Two-electron density-matrix bounds for 1H-1,2,4-triazole (C₂H₃N₃), (8e, 7o)

The model geometry is planar Cs, with these bond lengths in Å: C1–N1 1.35; C1–N3 1.31; C2–N1 1.31; C2–N2 1.35; N2–N3 1.34; C1–H1 1.07; C2–H2 1.07; N2–H3 1.01. Angles: N3–C1–N1 114°, C2–N1–C1 104°, H1–C1–N1 123°, H2–C2–N1 126°, H3–N2–N3 121°. H is the Coulomb Hamiltonian of 8 electrons in the 7 natural orbitals of a ¹A′ CASSCF/cc-pVDZ solution, with 14 inner orbitals (14 a′) kept full. This finite model is defined by its integrals in double precision, and its lower bounds say nothing about the continuum.

Orbitals (Cs labels; main atomic weights):
1 (a″): π(C2–N2, N2–N3); N2 2p 62%, C2 2p 19%
2 (a′): σ(N2–N3); N3 2p 45%, N2 2p 42%
3 (a″): π(C1–N1); N1 2p 47%, C1 2p 33%
4 (a″): π(C2–N1, C1–N3); N3 2p 45%, C2 2p 28%
5 (a″): π*(C–N, N–N); N3 2p 33%, C2 2p 25%, N2 2p 21%
6 (a″): π*(C1–N1, C2–N1); N1 2p 39%, C1 2p 29%, C2 2p 24%
7 (a′): σ*(N2–N3); N3 2p 41%, N2 2p 31%

The determinant Φ with occupations |2222000⟩ lies at −240.8240 hartree. E is H's lowest singlet eigenvalue, in millihartree (mEh) from there, and −E will be called the correlation energy. How closely does each positivity condition bound E, and what does it forbid?

Energy bounds are rounded outwards (lower ones down, upper ones up). The gaps and percentages that follow come from the printed numbers, and are rounded down where marked ≥.

⟨H⟩ is linear in the one- and two-electron density matrices (the moments), so its minimum under conditions that every state obeys is a lower bound, here certified in interval arithmetic. The minimizing moments are called the optimum. With annihilators a, occupations n = a†a and their total N, ⟨B†B⟩ ≥ 0 for any linear combination B of monomials aa (D), a†a† (Q) or a†a (G). For aaa (T1) or a†aa (T2), the three-electron terms cancel in ⟨B†B + BB†⟩ ≥ 0. The moments are spin-invariant, and obey the sum rules ⟨X(N − 8)⟩ = ⟨XS_z⟩ = 0 for X = 1 or a†a. So the 8 electrons form 10 singlet and 18 triplet pairs, and the 6 holes 6 and 9. The 365 distinct moments fill blocks of these sizes.
operators | A′ | A″
D, Q, spin 0 | 18 | 10
D, Q, spin 1 | 11 | 10
G, spin 0 | 29 | 20
G, spin 1 | 29 | 20
T1, spin 1/2 | 52 | 60
T1, spin 3/2 | 20 | 15
T2, spin 1/2 | 158 | 185
T2, spin 3/2 | 72 | 75

H couples Φ by V = 99 mEh to a function with occupations |2220200⟩ that lies Δ = 683 above it, so those two alone reach about Δ/2 − √(V² + Δ²/4) = −14. Full CI (260 ¹A′ functions) gives a state Ψ with the leading weights |2222000⟩ 0.920, |2220200⟩ 0.017, |2211110⟩ 0.014, |2202020⟩ 0.012, |2022002⟩ 0.0068, |1122101⟩ 0.0054 and occupations 1.979, 1.975, 1.952, 1.931, 0.080, 0.058, 0.026. Ψ proves E ≤ −93.687 and is numerically exact, so a lower bound's gap to that is its own slack. Among cheaper upper bounds, CISD (51 functions) gives −88.6, CISDT (134 functions) gives −90.0 and CISDTQ (222 functions) gives −93.622.

In the ladder, Pauli caps each spin orbital at one electron. An eigenvalue is the least value of a condition's mean square over B with coefficients of norm 1, and the last column has those below −10⁻⁵ of the next two conditions, at each optimum.
conditions | E ≥ | gap | gap over −E | seconds | eigenvalues
D | −4001 | 3907.313 | 4171% | 0.1 | Q −3.0, G −12
D+Pauli | −2858 | 2764.313 | 2951% | 0.1 | Q −1.0, G −5.9
DQ | −394 | 300.313 | 321% | 0.1 | G −1.1, T1 −0.34
DG | −118.0 | 24.313 | 26% | 0.2 | Q −0.050, T1 −0.045
DQG | −104.44 | 10.753 | 11% | 0.3 | T1 −0.0098, T2 −0.016
DQG+T1 | −96.80 | 3.113 | 3.3% | 0.6 | T2 −0.0027
DQG+T2 | −94.178 | 0.491 | 0.52% | 2.5 | T1 −0.00013
DQG+T1+T2 | −94.162 | 0.475 | 0.51% | 3.1 | –

D alone lets orbital 2 [σ(N2–N3)] hold 3.95 electrons, and Pauli closes 29% of the D gap.

The D+Pauli optimum violates Q, for example on orbital 2 [σ(N2–N3)]. For B = a†₂↑a†₂↓, B†B = (1−n₂↑)(1−n₂↓) = 1 − n₂↑ − n₂↓ + n₂↑n₂↓ has the mean 0.007 in Ψ, but −0.983 in that optimum. In all, Q closes 89% of the D+Pauli gap. Imposing this inequality alone gives E ≥ −2600, or 10% of the gain from Q.

The DQ optimum violates G, for example on orbitals 6 [π*(C1–N1, C2–N1)] and 7 [σ*(N2–N3)]. For B = a†₆↑a₇↓, B†B = (1−n₆↑)n₇↓ = n₇↓ − n₆↑n₇↓ has the mean 0.012 in Ψ, but −0.093 in that optimum. In all, G closes 96% of the DQ gap. Imposing this inequality alone gains next to nothing. All of G on these 2 orbitals gains next to nothing.

The DG optimum violates Q, for example on orbitals 2 [σ(N2–N3)], 3 [π(C1–N1)] and 6 [π*(C1–N1, C2–N1)]. Take B₁ = a†₂↑a†₂↓ and B₂ = a†₃↑a†₆↓.
rounded mean of | Ψ | DG
B₁†B₁ = (1−n₂↑)(1−n₂↓) = 1 − n₂↑ − n₂↓ + n₂↑n₂↓ | 0.007 | 0.008
B₂†B₂ = (1−n₃↑)(1−n₆↓) = 1 − n₃↑ − n₆↓ + n₃↑n₆↓ | 0.006 | 0.001
B₁†B₂ = a₂↓a₂↑a†₃↑a†₆↓ = a†₃↑a†₆↓a₂↓a₂↑ | 0.000 | 0.010
In the last column the cross term's size exceeds the Cauchy–Schwarz limit √(0.008×0.001) = 0.003. For B = B₁ − B₂, ⟨B†B⟩ = 0.008 + 0.001 − 2×0.010 = −0.011, against 0.013 in Ψ. In all, Q closes 56% of the DG gap. Imposing this 2×2 block alone gains next to nothing. All of Q on these 3 orbitals gives E ≥ −117.7, or 2.2% of the gain from Q.

The DQG optimum violates T1, for example on orbitals 1 [π(C2–N2, N2–N3)], 3 [π(C1–N1)], 4 [π(C2–N1, C1–N3)], 5 [π*(C–N, N–N)] and 6 [π*(C1–N1, C2–N1)]. Take B₁ = a₅↑a₃↑a₁↑ and B₂ = a₆↑a₄↑a₃↑ (braces are anticommutators).
rounded mean of | Ψ | DQG
{B₁†, B₁} = n₁↑n₃↑n₅↑ + (1−n₁↑)(1−n₃↑)(1−n₅↑) = 1 − n₁↑ − n₃↑ − n₅↑ + n₁↑n₃↑ + n₁↑n₅↑ + n₃↑n₅↑ | 0.0214 | 0.0204
{B₂†, B₂} = n₃↑n₄↑n₆↑ + (1−n₃↑)(1−n₄↑)(1−n₆↑) | 0.0026 | 0.0003
{B₁†, B₂} = −[n₃↑ + (1−n₃↑)]a†₁↑a†₅↑a₆↑a₄↑ = −a†₁↑a†₅↑a₆↑a₄↑ | 0.0061 | 0.0073
In the last column the cross term's size exceeds the Cauchy–Schwarz limit √(0.0204×0.0003) = 0.0025. For B = B₁ − 2B₂, ⟨B†B + BB†⟩ = 0.0204 + 4×0.0003 − 4×0.0073 = −0.0076, against 0.0074 in Ψ. In all, T1 closes 71% of the DQG gap. Imposing this 2×2 block alone gives E ≥ −104.20, or 3.1% of the gain from T1. All of T1 on these 5 orbitals gives E ≥ −100.20, or 55% of that gain.

The DQG optimum violates T2, for example on orbitals 3 [π(C1–N1)], 4 [π(C2–N1, C1–N3)] and 5 [π*(C–N, N–N)]. Take B₁ = a†₄↓a₅↑a₃↑ and B₂ = a†₃↓a₅↑a₃↑.
rounded mean of | Ψ | DQG
{B₁†, B₁} = n₃↑(1−n₄↓)n₅↑ + (1−n₃↑)n₄↓(1−n₅↑) = n₄↓ − n₃↑n₄↓ + n₃↑n₅↑ − n₄↓n₅↑ | 0.0299 | 0.0269
{B₂†, B₂} = n₃↑(1−n₃↓)n₅↑ + (1−n₃↑)n₃↓(1−n₅↑) | 0.0031 | −0.0005
{B₁†, B₂} = −[n₃↑n₅↑ − (1−n₃↑)(1−n₅↑)]a†₃↓a₄↓ = (1 − n₃↑ − n₅↑)a†₃↓a₄↓ | 0.0067 | 0.0084
The last column's −0.0005 for B₂ is already impossible, and the cross term makes it worse. For B = B₁ − 3B₂, ⟨B†B + BB†⟩ = 0.0269 − 9×0.0005 − 6×0.0084 = −0.0280, against 0.0176 in Ψ. In all, T2 closes 95% of the DQG gap. Imposing this 2×2 block alone gives E ≥ −104.23, or 2.0% of the gain from T2. All of T2 on these 3 orbitals gives E ≥ −103.82, or 6.0% of that gain.

The DQG+T1 optimum violates T2, for example on orbitals 1 [π(C2–N2, N2–N3)], 2 [σ(N2–N3)], 5 [π*(C–N, N–N)] and 7 [σ*(N2–N3)]. Take B₁ = a†₅↓a₇↑a₁↑ and B₂ = a†₇↓a₇↑a₂↑.
rounded mean of | Ψ | DQG+T1
{B₁†, B₁} = n₁↑(1−n₅↓)n₇↑ + (1−n₁↑)n₅↓(1−n₇↑) = n₅↓ − n₁↑n₅↓ + n₁↑n₇↑ − n₅↓n₇↑ | 0.01354 | 0.01399
{B₂†, B₂} = n₂↑n₇↑(1−n₇↓) + (1−n₂↑)(1−n₇↑)n₇↓ | 0.00060 | 0.00044
{B₁†, B₂} = −[n₇↑ + (1−n₇↑)]a†₁↑a†₇↓a₅↓a₂↑ = −a†₁↑a†₇↓a₅↓a₂↑ | −0.00209 | −0.00287
In the last column the cross term's size exceeds the Cauchy–Schwarz limit √(0.01399×0.00044) = 0.00248. For B = B₁ + 4B₂, ⟨B†B + BB†⟩ = 0.01399 + 16×0.00044 − 8×0.00287 = −0.00193, against 0.00642 in Ψ. In all, T2 closes 85% of the DQG+T1 gap. Imposing this 2×2 block alone gains next to nothing. All of T2 on these 4 orbitals gives E ≥ −96.77, or 1.1% of the gain from T2.

The optima's moments, here and above, are uncertified. In this selection, n with no arrow counts both spins, and S is an orbital's spin.
rounded mean of | Ψ | DQG+T1+T2 | DQG+T1 | DQG | DQ
n₁ | 1.979 | 1.979 | 1.977 | 1.973 | 1.668
n₂ | 1.975 | 1.974 | 1.973 | 1.970 | 1.627
n₃ | 1.952 | 1.951 | 1.948 | 1.943 | 1.410
n₄ | 1.931 | 1.930 | 1.927 | 1.923 | 1.431
n₅ | 0.080 | 0.081 | 0.084 | 0.091 | 0.802
n₆ | 0.058 | 0.059 | 0.062 | 0.069 | 0.689
n₇ | 0.026 | 0.027 | 0.028 | 0.031 | 0.373
a†₅↑a†₅↓a₄↓a₄↑ | −0.128 | −0.128 | −0.129 | −0.129 | −0.269
a†₆↑a†₆↓a₃↓a₃↑ | −0.109 | −0.109 | −0.112 | −0.122 | −0.041
a†₇↑a†₇↓a₂↓a₂↑ | −0.085 | −0.086 | −0.087 | −0.088 | −0.157
S₃·S₅ | −0.010 | −0.010 | −0.010 | −0.014 | −0.036
S₄·S₆ | −0.008 | −0.008 | −0.008 | −0.008 | −0.156

So −94.162 ≤ E ≤ −93.687. CISD provably holds at least 88.6/104.44 ≥ 84.8% of the correlation energy by DQG, and 88.6/94.162 ≥ 94.0% by DQG+T1+T2.